Temple's inequality by Wick ordering in three dimensions

(a) A particle in three dimensions has H = −∇² + V with V = x⁴/5 + 2x²y² + 2z⁴ + x²z + x² + 4y² + 4z² (ħ²/2m = 1). E₀ is its lowest energy. Enclose E₀ from the mean and variance of H in a Gaussian.
(b) As in (a), with V = x⁴/2 + 2x²y² + 2z⁴ + x²z + x² + 4y² + 4z².
(c) As in (a), with V = x⁴ + 2x²y² + 2z⁴ + x²z + x² + 4y² + 4z².

Bounds are rounded outwards (lower ones down, upper ones up), and energy variances are rounded up. Gaps and percentages come from the rounded numbers as printed.

(a) The ground state is unchanged by every reversal of coordinates that keeps V; let E₁ be the next such level. With V₀ = x² + 4y² + 4z²,
  V − V₀ = (1/5)(x² − 5z²/4 + 5z/4 − 5/8)² + (27/16)(z² + 5z/27 − 7/18)² + 2x²y² + (1/2)(xz + x/2)² + x²/8 + (17/27)(z + 15/34)² − 31/68
V₀'s first such excited state is the one that grows as x² times its Gaussian, at 1 + 2 + 2 + 2 + 2 = 9, so E₁ ≥ 9 − 31/68 > 17/2 = ρ. If E₁ ≥ ρ, then (H − E₀)(H − ρ) ≥ 0, so a state of mean energy η < ρ and variance σ² gives Temple's bounds η − σ²/(ρ − η) ≤ E₀ ≤ η.

If a Gaussian φ² gives x the variance α, the Wick powers :x²: = x² − α, :x³: = x³ − 3αx and :x⁴: = x⁴ − 6αx² + 3α² are orthogonal, with ⟨(:xⁿ:)²⟩ = n!αⁿ. Mixed powers are their products. In them, the constant term of Hφ/φ is η and the rest gives σ².

Take φ = e^(−x² − y² − 3z²/2), with variances (1/4, 1/4, 1/6). Then
  Hφ/φ = x⁴/5 + 2x²y² + 2z⁴ + x²z − 3x² − 5z² + 7
    = (1/5):x⁴: + 2:x²y²: + 2:z⁴: + :x²z: − (11/5):x²: + (1/2):y²: − 3:z²: + (1/4):z: + 1379/240
  σ² = (1/5)²(3/32) + 2²(1/64) + 2²(1/54) + (1/48) + (11/5)²(1/8) + (1/2)²(1/8) + 3²(1/18) + (1/4)²(1/6) ≤ 1.31
with 46% of that from :x²:. So η = 1379/240 and E₀ ≥ 1379/240 − 1.31/(17/2 − 1379/240) > 5.270.

Take φ = e^(−3x²/4 − 9y²/8 − 5z²/4), with variances (1/3, 2/9, 1/5). Then
  Hφ/φ = x⁴/5 + 2x²y² + 2z⁴ + x²z − 5x²/4 − 17y²/16 − 9z²/4 + 25/4
    = (1/5):x⁴: + 2:x²y²: + 2:z⁴: + :x²z: − (73/180):x²: − (19/48):y²: + (3/20):z²: + (1/3):z: + 30251/5400
  σ² = (1/5)²(8/27) + 2²(16/729) + 2²(24/625) + (2/45) + (73/180)²(2/9) + (19/48)²(8/81) + (3/20)²(2/25) + (1/3)²(1/5) ≤ 0.374
with 41% of that from :z⁴:. So η = 30251/5400 and E₀ ≥ 30251/5400 − 0.374/(17/2 − 30251/5400) > 5.472.

So 5.472 ≤ E₀ ≤ 5.603, a gap of 2.4% of the zero-point energy. Numerically (uncertified) E₀ ≈ 5.5701. On the same scale the lower bounds 5.270 and 5.472 miss it by 5.4% and 1.8%, and the upper bounds 5.746 and 5.603 by 3.2% and 0.59%.

(b) With V₀ = x² + 4y² + 4z²,
  V − V₀ = (1/2)(x² + z)² + 2(z² − 1/4)² + 2x²y² + z²/2 − 1/8
V₀'s first such excited state is the one that grows as x² times its Gaussian, at 1 + 2 + 2 + 2 + 2 = 9, so E₁ ≥ 9 − 1/8 = 71/8 = ρ.

Take φ = e^(−x² − y² − 3z²/2), with variances (1/4, 1/4, 1/6). Then
  Hφ/φ = x⁴/2 + 2x²y² + 2z⁴ + x²z − 3x² − 5z² + 7
    = (1/2):x⁴: + 2:x²y²: + 2:z⁴: + :x²z: − (7/4):x²: + (1/2):y²: − 3:z²: + (1/4):z: + 557/96
  σ² = (1/2)²(3/32) + 2²(1/64) + 2²(1/54) + (1/48) + (7/4)²(1/8) + (1/2)²(1/8) + 3²(1/18) + (1/4)²(1/6) ≤ 1.11
with 45% of that from :z²:. So η = 557/96 and E₀ ≥ 557/96 − 1.11/(71/8 − 557/96) > 5.440.

Take φ = e^(−5x²/6 − 13y²/12 − 5z²/4), with variances (3/10, 3/13, 1/5). Then
  Hφ/φ = x⁴/2 + 2x²y² + 2z⁴ + x²z − 16x²/9 − 25y²/36 − 9z²/4 + 19/3
    = (1/2):x⁴: + 2:x²y²: + 2:z⁴: + :x²z: − (487/1170):x²: − (17/180):y²: + (3/20):z²: + (3/10):z: + 8897/1560
  σ² = (1/2)²(243/1250) + 2²(81/4225) + 2²(24/625) + (9/250) + (487/1170)²(9/50) + (17/180)²(18/169) + (3/20)²(2/25) + (3/10)²(1/5) ≤ 0.367
with 42% of that from :z⁴:. So η = 8897/1560 and E₀ ≥ 8897/1560 − 0.367/(71/8 − 8897/1560) > 5.587.

So 5.587 ≤ E₀ ≤ 5.704, a gap of 2.1% of the zero-point energy. Numerically (uncertified) E₀ ≈ 5.6758. On the same scale the lower bounds 5.440 and 5.587 miss it by 4.2% and 1.6%, and the upper bounds 5.803 and 5.704 by 2.2% and 0.50%.

(c) With V₀ = 9x²/4 + 4y² + 25z²/4,
  V − V₀ = (x² + z/2 − 5/8)² + 2(z² − 11/16)² + 2x²y² + (1/4)(z + 5/4)² − 221/128
V₀'s first such excited state is the one that grows as z times its Gaussian, at 3/2 + 2 + 5/2 + 5 = 11, so E₁ ≥ 11 − 221/128 > 46/5 = ρ.

Take φ = e^(−x² − y² − 3z²/2), with variances (1/4, 1/4, 1/6). Then
  Hφ/φ = x⁴ + 2x²y² + 2z⁴ + x²z − 3x² − 5z² + 7
    = :x⁴: + 2:x²y²: + 2:z⁴: + :x²z: − :x²: + (1/2):y²: − 3:z²: + (1/4):z: + 283/48
  σ² = (3/32) + 2²(1/64) + 2²(1/54) + (1/48) + (1/8) + (1/2)²(1/8) + 3²(1/18) + (1/4)²(1/6) ≤ 0.918
with 54% of that from :z²:. So η = 283/48 and E₀ ≥ 283/48 − 0.918/(46/5 − 283/48) > 5.618.

Take φ = e^(−15x²/16 − 17y²/16 − 5z²/4), with variances (4/15, 4/17, 1/5). Then
  Hφ/φ = x⁴ + 2x²y² + 2z⁴ + x²z − 161x²/64 − 33y²/64 − 9z²/4 + 13/2
    = :x⁴: + 2:x²y²: + 2:z⁴: + :x²z: − (2421/5440):x²: + (17/960):y²: + (3/20):z²: + (4/15):z: + 1751/300
  σ² = (2048/16875) + 2²(1024/65025) + 2²(24/625) + (32/1125) + (2421/5440)²(32/225) + (17/960)²(32/289) + (3/20)²(2/25) + (4/15)²(1/5) ≤ 0.411
with 37% of that from :z⁴:. So η = 1751/300 and E₀ ≥ 1751/300 − 0.411/(46/5 − 1751/300) > 5.714.

So 5.714 ≤ E₀ ≤ 5.837, a gap of 2.1% of the zero-point energy. Numerically (uncertified) E₀ ≈ 5.8096. On the same scale the lower bounds 5.618 and 5.714 miss it by 3.3% and 1.6%, and the upper bounds 5.896 and 5.837 by 1.5% and 0.47%.